Binary alloy on the hcp lattice, with V₁, V₁′, V₂ and W

The infinite hcp lattice consists of the integer points (x, y, z) with x − y ≡ 0 mod 3 for even z and x − y ≡ 1 mod 3 for odd z, with metric R² = x² + xy + y² + 2z². Each site has an occupation n = 0 or 1, and H = Σ V nᵢnⱼ + Σ W nᵢnⱼnₖ, counting each pair once, with couplings labelled by symmetry class. A solute atom has n = 1, and a host atom n = 0. W acts on every image of the right triangle (0,0,0), (1,1,0), (0,2,1) (12 per site).

class | R² | example | pairs per site
1 | 3 | (0,0,0) to (1,1,0), Δz = 0 | 3
1′ | 3 | (0,0,0) to (1,0,1), Δz = ±1 | 3
2 | 6 | (0,0,0) to (0,2,1) | 3

Bound the least energy per site E₀ at each concentration θ from 0 to 1, for (V₁, V₁′, V₂, W) = (10, 2, −5, −2), (20, 13, −4, 1), (20, 5, −6, 2), (5, 4, 1, −1) and (8, −8, −2, 1).

With spatial averages θ = ⟨n⟩, P = ⟨nᵢnⱼ⟩ and T = ⟨nᵢnⱼnₖ⟩, the energy per site is E = 3V₁P₁ + 3V₁′P₁′ + 3V₂P₂ + 12WT. An inequality that holds in every state of a small cluster can be averaged over all the cluster's symmetry images. That makes it a linear constraint on these moments in any configuration, periodic or not. Below, a, b, c, … are the values on a cluster's sites, in order, and brackets give the classes of their pairs. Coexisting domains of two structures attain the chord between their points (θ, E). Kanamori's method proves a chord to be E₀ by writing E minus the chord as a sum of nonnegative terms.

For (10, 2, −5, −2), E = 30P₁ + 6P₁′ − 15P₂ − 24T. A search of periodic cells suggests these structures, with moments (θ, P₁, P₁′, P₂, T):
I: the pure host; (0, 0, 0, 0, 0); E = 0
II: solute atoms only at (0,0,0), (0,2,1), with periods (0,0,2), (2,2,0), (−2,4,0) (8-site cell, D0₁₉ order); (1/4, 0, 0, 1/4, 0); E = −15/4
III: solute atoms only where x + y ≡ 0 mod 2 (4-site cell, B19 order); (1/2, 1/6, 1/6, 1/2, 1/6); E = −11/2
IV: host atoms only at (0,0,0), (0,2,1), with periods (0,0,2), (2,2,0), (−2,4,0) (8-site cell, D0₁₉ order); (3/4, 1/2, 1/2, 3/4, 1/2); E = −21/4
V: the pure solute; (1, 1, 1, 1, 1); E = −3

On the right triangle a (0,0,0), b (1,1,0), c (0,2,1) [bc in class 1′; abc in T], L₁ = ⟨bc(1−a)⟩ = P₁′ − T ≥ 0.
On the right triangle a (0,0,0), b (1,1,0), c (0,2,1) [ab in class 1; abc in T], L₂ = ⟨ab(1−c)⟩ = P₁ − T ≥ 0.
On (0,0,0), (1,1,0), (0,2,1) [bc in class 1′; ac in 2; abc in T], L₃ = ⟨c(1−a)(1−b)⟩ = θ − P₁′ − P₂ + T ≥ 0.
Chord I–II is exact, as E + 15θ = 21L₁ + 18L₂ + 15L₃ + 12P₁ ≥ 0.
On the regular tetrahedron a (2,−1,0), b (0,0,0), c (1,1,0), d (1,0,1) [ab, ac, bc in 1; ad, bd, cd in 1′], the integer N = a+b+c+d has ⟨N⟩ = 4θ and ⟨N²⟩ = 4θ + 6P₁ + 6P₁′, so (N−1)(N−2) ≥ 0 gives L₄ = 1 − 4θ + 3P₁ + 3P₁′ ≥ 0.
Chord II–III is exact, as E − (−7θ − 2) = 15L₁ + 24L₂ + 15L₃ + 2L₄ ≥ 0.
On the sites of L₄, N = a+b+c+d has ⟨N⟩ = 4θ and ⟨N²⟩ = 4θ + 6P₁ + 6P₁′, so (N−2)(N−3) ≥ 0 gives L₅ = 3 − 8θ + 3P₁ + 3P₁′ ≥ 0.
Chord III–IV is exact, as E − (θ − 6) = 15L₁ + 24L₂ + 15L₃ + 2L₅ ≥ 0.
On (0,0,0), (1,1,0) [in class 1], L₆ = ⟨(1−a)(1−b)⟩ = 1 − 2θ + P₁ ≥ 0.
Chord IV–V is exact, as E − (9θ − 12) = 21L₁ + 18L₂ + 15L₃ + 12L₆ ≥ 0.

The formation energies E + 3θ are −3 (II), −4 (III) and −3 (IV). A linear program at fixed θ also bounds E₀, starting from the range that the one-site moment leaves each term alone (Fréchet's inequalities). The table gives its bound at the θ of II, III and IV as larger clusters are admitted, and the worst gap there, relative to the 31/4 by which III beats a random arrangement with the same θ, which has E = 9/4.

θ | 1/4 | 1/2 | 3/4 | gap
each term alone (Fréchet) | −39/4 | −39/2 | −45/4 | 181%
plus L on ≤ 3 sites | −15/4 | −15/2 | −21/4 | 26%
plus L on ≤ 4 sites | −15/4 | −11/2 | −21/4 | 0

For (20, 13, −4, 1), E = 60P₁ + 39P₁′ − 12P₂ + 12T. The candidates are:
I: θ = 0, E = 0
II: θ = 1/4, E = −3
III: θ = 1/2, E = 25/2
VI: host atoms only where y ≡ 0 mod 3 (6-site cell, space group Cmcm); (2/3, 1/3, 4/9, 4/9, 2/9); E = 104/3
VII: host atoms only where y + 2z ≡ 0 mod 4 (8-site cell, space group Pmmn); (3/4, 1/2, 1/2, 2/3, 5/12); E = 93/2
V: θ = 1, E = 99

Chord I–II is exact, as E + 12θ = 12L₃ + 60P₁ + 51P₁′ ≥ 0.
On a (0,0,0), b (1,1,0), c (−1,2,0), d (1,0,1), e (0,2,1) [ab, ac, bc, de in 1; ad, bd, be, ce in 1′; ae, cd in 2], N = a+b+c−d−e has ⟨N⟩ = θ and ⟨N²⟩ = 5θ + 8P₁ − 8P₁′ − 4P₂, so N(N−1) ≥ 0 gives L₇ = θ + 2P₁ − 2P₁′ − P₂ ≥ 0.
On a (0,0,0), b (1,1,0), c (1,0,1), d (2,1,1), e (0,2,1), add these lines, whose means follow the arrows:
  −(b + c + d) → −3θ
  cd + de → 2P₁
  bc + bd → 2P₁′
  −ae → −P₂
  abe + ace → 2T
Over 2⁵ states the least sum is −1, so L₈ = 1 − 3θ + 2P₁ + 2P₁′ − P₂ + 2T ≥ 0.
Chord II–III is exact, as E − (62θ − 37/2) = 3L₃ + 14L₄ + (9/2)L₇ + (9/2)L₈ ≥ 0.
On (0,0,0), (1,1,0), (−1,2,0) [all pairs in class 1], (a+b+c−1)(a+b+c−2) ≥ 0 gives L₉ = 1 − 3θ + 3P₁ ≥ 0.
Chord III–VI is exact, as E − (133θ − 54) = 12L₃ + 17L₅ + 3L₉ ≥ 0.
Chord VI–VII is exact, as E − (142θ − 60) = 12L₃ + 17L₅ + 9L₆ ≥ 0.
On (0,0,0), (1,0,1) [in class 1′], L₁₀ = ⟨(1−a)(1−b)⟩ = 1 − 2θ + P₁′ ≥ 0.
Chord VII–V is exact, as E − (210θ − 111) = 12L₃ + 60L₆ + 51L₁₀ ≥ 0.
The formation energies E − 99θ are −111/4 (II), −37 (III), −94/3 (VI) and −111/4 (VII).

For (20, 5, −6, 2), E = 60P₁ + 15P₁′ − 18P₂ + 24T. The candidates are:
I: θ = 0, E = 0
II: θ = 1/4, E = −9/2
III: θ = 1/2, E = 15/2
VI: θ = 2/3, E = 24
VII: θ = 3/4, E = 71/2
VIII: host atoms only where 2x + 3z ≡ 0 mod 6 (6-site cell, space group P-62m); (5/6, 2/3, 2/3, 2/3, 1/2); E = 50
V: θ = 1, E = 81

Chord I–II is exact, as E + 18θ = 18L₃ + 60P₁ + 33P₁′ + 6T ≥ 0.
On a (2,−1,0), b (0,0,0), c (3,0,0), d (1,1,0), e (1,0,1), add:
  −(a + b + d) → −3θ
  ab + ad + bd → 3P₁
  be → P₁′
  −ce → −P₂
  ace + cde → 2T
Over 2⁵ states the least sum is −1, so L₁₁ = 1 − 3θ + 3P₁ + P₁′ − P₂ + 2T ≥ 0.
Chord II–III is exact, as E − (48θ − 33/2) = (3/2)L₃ + (21/4)L₄ + (21/4)L₇ + (45/4)L₁₁ ≥ 0.
On the tetrahedron a (0,0,0), b (1,1,0), c (−1,2,0), d (1,0,1) [ab in 1; cd in 2; acd, bcd in T], L₁₂ = ⟨abcd + (1−a)(1−b)(1−d) + d(1−a)(1−b)(1−c)⟩ = 1 − 2θ + P₁ − P₂ + 2T ≥ 0.
Chord III–VI is exact, as E − (99θ − 42) = 12L₃ + 9L₅ + 9L₉ + 6L₁₂ ≥ 0.
On the regular octahedron a (0,0,0), b (1,1,0), c (−1,2,0), d (1,0,1), e (−1,1,1), f (0,2,1) [ab, ac, bc, de, df, ef in 1; ad, ae, bd, bf, ce, cf in 1′; af, be, cd in 2], N = a+b+c+d+e+f has ⟨N⟩ = 6θ and ⟨N²⟩ = 6θ + 12P₁ + 12P₁′ + 6P₂, so (N−4)(N−5) ≥ 0 gives L₁₃ = 10 − 24θ + 6P₁ + 6P₁′ + 3P₂ ≥ 0.
Chord VI–VII is exact, as E − (138θ − 68) = 24L₃ + 9L₅ + 21L₆ + 2L₁₃ ≥ 0.
Chord VII–VIII is exact, as E − (174θ − 95) = 24L₃ + 48L₆ + 27L₁₀ + 2L₁₃ ≥ 0.
On (0,0,0), (0,2,1) [in class 2], L₁₄ = ⟨(1−a)(1−b)⟩ = 1 − 2θ + P₂ ≥ 0.
Chord VIII–V is exact, as E − (186θ − 105) = 24L₃ + 60L₆ + 39L₁₀ + 6L₁₄ ≥ 0.
The formation energies E − 81θ are −99/4 (II), −33 (III), −30 (VI), −101/4 (VII) and −35/2 (VIII).

For (5, 4, 1, −1), E = 15P₁ + 12P₁′ + 3P₂ − 12T. The candidates are:
I: θ = 0, E = 0
IX: solute atoms only where 2x + 3z ≡ 1 mod 6 (6-site cell, space group P-62m); (1/6, 0, 0, 0, 0); E = 0
X: solute atoms only where y + 2z ≡ 0 mod 4 (8-site cell, space group Pmmn); (1/4, 0, 0, 1/6, 0); E = 1/2
III: θ = 1/2, E = 4
IV: θ = 3/4, E = 39/4
V: θ = 1, E = 18

Chord I–IX is exact, as E = 12L₁ + 15P₁ + 3P₂ ≥ 0.
On the regular octahedron a (0,0,0), b (1,1,0), c (−1,2,0), d (1,0,1), e (−1,1,1), f (0,2,1), add:
  −4(a + b + c + d + e + f) → −24θ
  4(ab + ac + bc + de + df + ef) → 24P₁
  4(ad + ae + bd + bf + ce + cf) → 24P₁′
  4(af + be + cd) → 12P₂
  −3(abe + abf + acd + acf + adf + aef + bcd + bce + bde + bef + cde + cdf) → −36T
Over 2⁶ states the least sum is −4, so L₁₅ = 1 − 6θ + 6P₁ + 6P₁′ + 3P₂ − 9T ≥ 0.
Chord IX–X is exact, as E − (6θ − 1) = 3L₁ + L₁₅ + 9P₁ + 3P₁′ ≥ 0.
Chord X–III is exact, as E − (14θ − 3) = 3L₂ + 2L₄ + L₁₅ ≥ 0.
On the octahedron a (2,−1,0), b (0,0,0), c (1,1,0), d (1,0,1), e (2,1,1), f (0,2,1), add:
  −3(a + b + e + f) − 4(c + d) → −20θ
  2(ac + bc + de + df) + ab + ef → 10P₁
  2(ad + bd + cd + ce + cf) → 10P₁′
  2(ae + bf) → 4P₂
  −2(ace + ade + bcf + bdf) → −8T
Over 2⁶ states the least sum is −6, so L₁₆ = 3 − 10θ + 5P₁ + 5P₁′ + 2P₂ − 4T ≥ 0.
Chord III–IV is exact, as E − (23θ − 15/2) = (3/2)L₁ + (9/2)L₂ + L₅ + (3/2)L₁₆ ≥ 0.
On (0,0,0), (1,1,0), (0,2,1) [ab in 1; bc in 1′; ac in 2; abc in T], L₁₇ = ⟨(1−a)(1−b)(1−c)⟩ = 1 − 3θ + P₁ + P₁′ + P₂ − T ≥ 0.
Chord IV–V is exact, as E − (33θ − 15) = 9L₁ + 12L₆ + 3L₁₇ ≥ 0.
The formation energies E − 18θ are −3 (IX), −4 (X), −5 (III) and −15/4 (IV).

For (8, −8, −2, 1), E = 24P₁ − 24P₁′ − 6P₂ + 12T. The candidates are:
I: θ = 0, E = 0
XI: solute atoms only where x + y ≡ 0 mod 3 (6-site cell, space group Cmcm); (1/3, 0, 1/9, 1/9, 0); E = −10/3
XII: solute atoms only where x + y + z ≡ 0 mod 2 (4-site cell, space group Pmmn); (1/2, 1/6, 1/3, 0, 0); E = −4
VI: θ = 2/3, E = −8/3
XIII: host atoms only at (0,0,0), (1,3,1), with periods (0,0,2), (2,2,0), (−2,4,0) (8-site cell, space group Cmcm); (3/4, 1/2, 7/12, 1/2, 1/3); E = −1
V: θ = 1, E = 6

On the sites of L₄, N = a+b+c−d has ⟨N⟩ = 2θ and ⟨N²⟩ = 4θ + 6P₁ − 6P₁′, so N(N−1) ≥ 0 gives L₁₈ = θ + 3P₁ − 3P₁′ ≥ 0.
Chord I–XI is exact, as E + 10θ = 6L₇ + 4L₁₈ + 12T ≥ 0.
On the tetrahedron a (0,0,0), b (1,1,0), c (−1,2,0), d (1,0,1) [ab in 1; ad, bd in 1′; cd in 2; acd, bcd in T], L₁₉ = ⟨abc + ab(1−c)(1−d) + d(1−a)(1−b)(1−c)⟩ = θ + P₁ − 2P₁′ − P₂ + 2T ≥ 0.
Chord XI–XII is exact, as E − (−4θ − 2) = 2L₉ + 4L₁₈ + 6L₁₉ ≥ 0.
On the sites of L₄, N = a+b+c−d has ⟨N⟩ = 2θ and ⟨N²⟩ = 4θ + 6P₁ − 6P₁′, so (N−1)(N−2) ≥ 0 gives L₂₀ = 1 − θ + 3P₁ − 3P₁′ ≥ 0.
On the sites of L₁₁, add:
  2e − (a + b + d) → −θ
  ab + ad + bd → 3P₁
  −(ae + be + de) → −3P₁′
  −ce → −P₂
  ace + cde → 2T
Over 2⁵ states the least sum is −1, so L₂₁ = 1 − θ + 3P₁ − 3P₁′ − P₂ + 2T ≥ 0.
Chord XII–VI is exact, as E − (8θ − 8) = 2L₂₀ + 6L₂₁ ≥ 0.
On the sites of L₁₅, add:
  2(a + b + c + d + e + f) → 12θ
  −2(ab + ac + bc + de + df + ef) → −12P₁
  −2(ad + ae + bd + bf + ce + cf) → −12P₁′
  −8(af + be + cd) → −24P₂
  3(abe + abf + acd + acf + adf + aef + bcd + bce + bde + bef + cde + cdf) → 36T
Over 2⁶ states the least sum is −4, so L₂₂ = 1 + 3θ − 3P₁ − 3P₁′ − 6P₂ + 9T ≥ 0.
Chord VI–XIII is exact, as E − (20θ − 16) = (2/3)L₁₃ + 8L₂₀ + (4/3)L₂₂ ≥ 0.
Chord XIII–V is exact, as E − (28θ − 22) = 12L₃ + 12L₆ + 6L₁₄ + 4L₂₀ ≥ 0.
The formation energies E − 6θ are −16/3 (XI), −7 (XII), −20/3 (VI) and −11/2 (XIII).

The searches whose results were kept took 1 s.